Ground-state bootstrap of coupled anharmonic modes

On the whole of ℝ², with ħ = 1, H = ½(p_x² + p_y²) + V and
  V = 0.25x⁴ − 0.5y² + 0.5y⁴ − 0.5x − 0.5x²y² + 0.25x³.
Bound the ground energy E₀ on both sides.

Bounds, including derived ones, are rounded outwards (lower ones down, upper ones up). Widths and growth factors come from the printed numbers, and keep two significant digits.

The ground state is invariant under y → −y. The partial derivatives of V are
  V_x = x³ − xy² + 0.75x² − 0.5
  V_y = −x²y + 2y³ − y
Stationarity, ⟨[H, O]⟩ = 0, gives
  O = xp_x: ⟨p_x²⟩ = ⟨x⁴⟩ − ⟨x²y²⟩ + 0.75⟨x³⟩ − 0.5⟨x⟩
  O = yp_y: ⟨p_y²⟩ = −⟨x²y²⟩ + 2⟨y⁴⟩ − ⟨y²⟩
  O = p_x: ⟨x³⟩ − ⟨xy²⟩ + 0.75⟨x²⟩ − 0.5 = 0
So E₀ = ⟨ε⟩, with ε = 0.75x⁴ − 1.5x²y² + 1.5y⁴ + 0.625x³ − y² − 0.75x.

Every state has ⟨O†O⟩ ≥ 0, and the ground state also has ⟨O†[H, O]⟩ ≥ 0, as O cannot lower its energy. For O = ∂_x + W, with a polynomial W, these are ⟨P⟩ ≥ 0 and ⟨N⟩ ≥ 0, where
  P = xV_x + W² − W_x, N = ½V_xx − 2WV_x + 0.5|∇W|², and likewise in the other variables.

From below:
  O = ∂_x − 1 + 0.4x + 0.1x² + 0.6y²: P₁ = 1.01x⁴ − 0.88x²y² + 0.36y⁴ + 0.83x³ + 0.48xy² − 0.04x² − 1.2y² − 1.5x + 0.6
  O = ∂_y + 0.3y: P₂ = −x²y² + 2y⁴ − 0.91y² − 0.3
  ε − 0.5P₁ − 0.5P₂ = 0.245x⁴ − 0.56x²y² + 0.32y⁴ + 0.21x³ − 0.24xy² + 0.02x² + 0.055y² − 0.15
This equals −0.2 + vᵀGv, where the positive pivots of G's Gaussian elimination show that it is a sum of squares:
  v = (x² − (8/7)y², x, 1), G = [0.245, 0.105, −0.0240625; 0.105, 0.068125, 0; −0.0240625, 0, 0.05], pivots ≈ 0.25, 0.023, 0.043
Hence E₀ ≥ −0.2.

From above:
  O = ∂_x + 2.7x: N₃ = −5.4x⁴ + 5.4x²y² − 4.05x³ + 1.5x² − 0.5y² + 3.45x + 3.645
  O = ∂_y + 3.5y: N₄ = 7x²y² − 14y⁴ − 0.5x² + 10y² + 5.625
  −ε − 0.15N₃ − 0.11N₄ + 0.02V_x = 0.06x⁴ − 0.08x²y² + 0.04y⁴ + 0.0025x³ − 0.02xy² − 0.155x² − 0.025y² + 0.2325x − 1.1755
This equals −1.95 + vᵀGv:
  v = (y², x², x, 1), G = [0.04, −0.04, −0.01, −0.0125; −0.04, 0.06, 0.00125, −0.1; −0.01, 0.00125, 0.045, 0.11625; −0.0125, −0.1, 0.11625, 0.7745], pivots ≈ 0.040, 0.020, 0.039, 0.032
Hence E₀ ≤ 1.95.

Give weight 1 to x and y and weight 2 to each momentum. Both conditions, for all O up to a total weight, and stationarity, for products of two such O, form a semidefinite program in the moments. Its least and greatest ⟨H⟩ bound E₀, and its duals are checked exactly. The width between the bounds is relative to the zero-point energy, E₀ − min V ≈ 1.11.

constraints | free moments | lower | upper | width | seconds
⟨V⟩ with position moments only | 8 | −0.5134 | none | — | 0.01
weight 2, without ⟨O†[H, O]⟩ ≥ 0 | 7 | −0.113 | none | — | 0.03
weight 2 (8 operators) | 10 | −0.113 | 1.659 | 1.6 | 0.04
weight 3 (16 operators) | 20 | 0.574 | 0.820 | 0.22 | 0.08
weight 4 (30 operators) | 30 | 0.59282 | 0.608 | 0.014 | 0.2
weight 5 (50 operators) | 48 | 0.5933807 | 0.59353 | 1.3×10⁻⁴ | 0.7
weight 6 (80 operators) | 65 | 0.59338918 | 0.59339036 | 1.1×10⁻⁶ | 2
weight 7 (120 operators) | 93 | 0.59338939 | 0.59338941 | 1.8×10⁻⁸ | 9

Trial states give E₀ ≤ 0.606 (Hartree product) and E₀ ≤ 0.59338940 (44 oscillator states a variable). The bootstrap's upper bound passes the first at weight 5.

With constraints left out at weight 5, each bound's distance from the opposite end of the best interval, [0.59338939, 0.59338940], grows by the factor in brackets:

restriction | lower | upper
momenta appear in no product | 0.575 (×2100) | 1.405 (×5800)
no O above weight 2 mixes variables | 0.5848 (×990) | 0.702 (×770)
⟨O†O⟩ only to weight 4 | 0.593339 (×5.8) | 0.5962 (×20)
no O of weight 5 acts on x | 0.59298 (×47) | 0.5993 (×42)
no O of weight 5 acts on y | 0.59300 (×45) | 0.604 (×75)

The same constraints bound other means. The further columns are uncertified.

mean of | certified at weight 5 | a loose optimum at weight 2, without ⟨O†[H, O]⟩ ≥ 0 | Hartree product state
x | [0.17684, 0.17712] | −0.22 | 0.19
x² | [0.57751, 0.57774] | 1.82 | 0.55
y² | [0.54280, 0.54297] | 1.47 | 0.52
x²y² | [0.37753, 0.37789] | 2.84 | 0.29
x⁴ | [0.86246, 0.86303] | 3.91 | 0.77
p_x² | [0.51861, 0.51878] | 0.17 | 0.53

The covariance of x² and y² is in [0.06383, 0.06442], so they are correlated. O = y − 0.05xy + 0.09x²y − 0.09y³ has zero mean, ⟨O[H, O]⟩ ≤ 0.4246 and ⟨O²⟩ ≥ 0.4795, so E₁ − E₀ ≤ 0.886 (diagonalization gives 0.855). The variance of y is at least 0.542, so the dipole sum rule makes its polarizability at least 4 × 0.542² ≥ 1.175.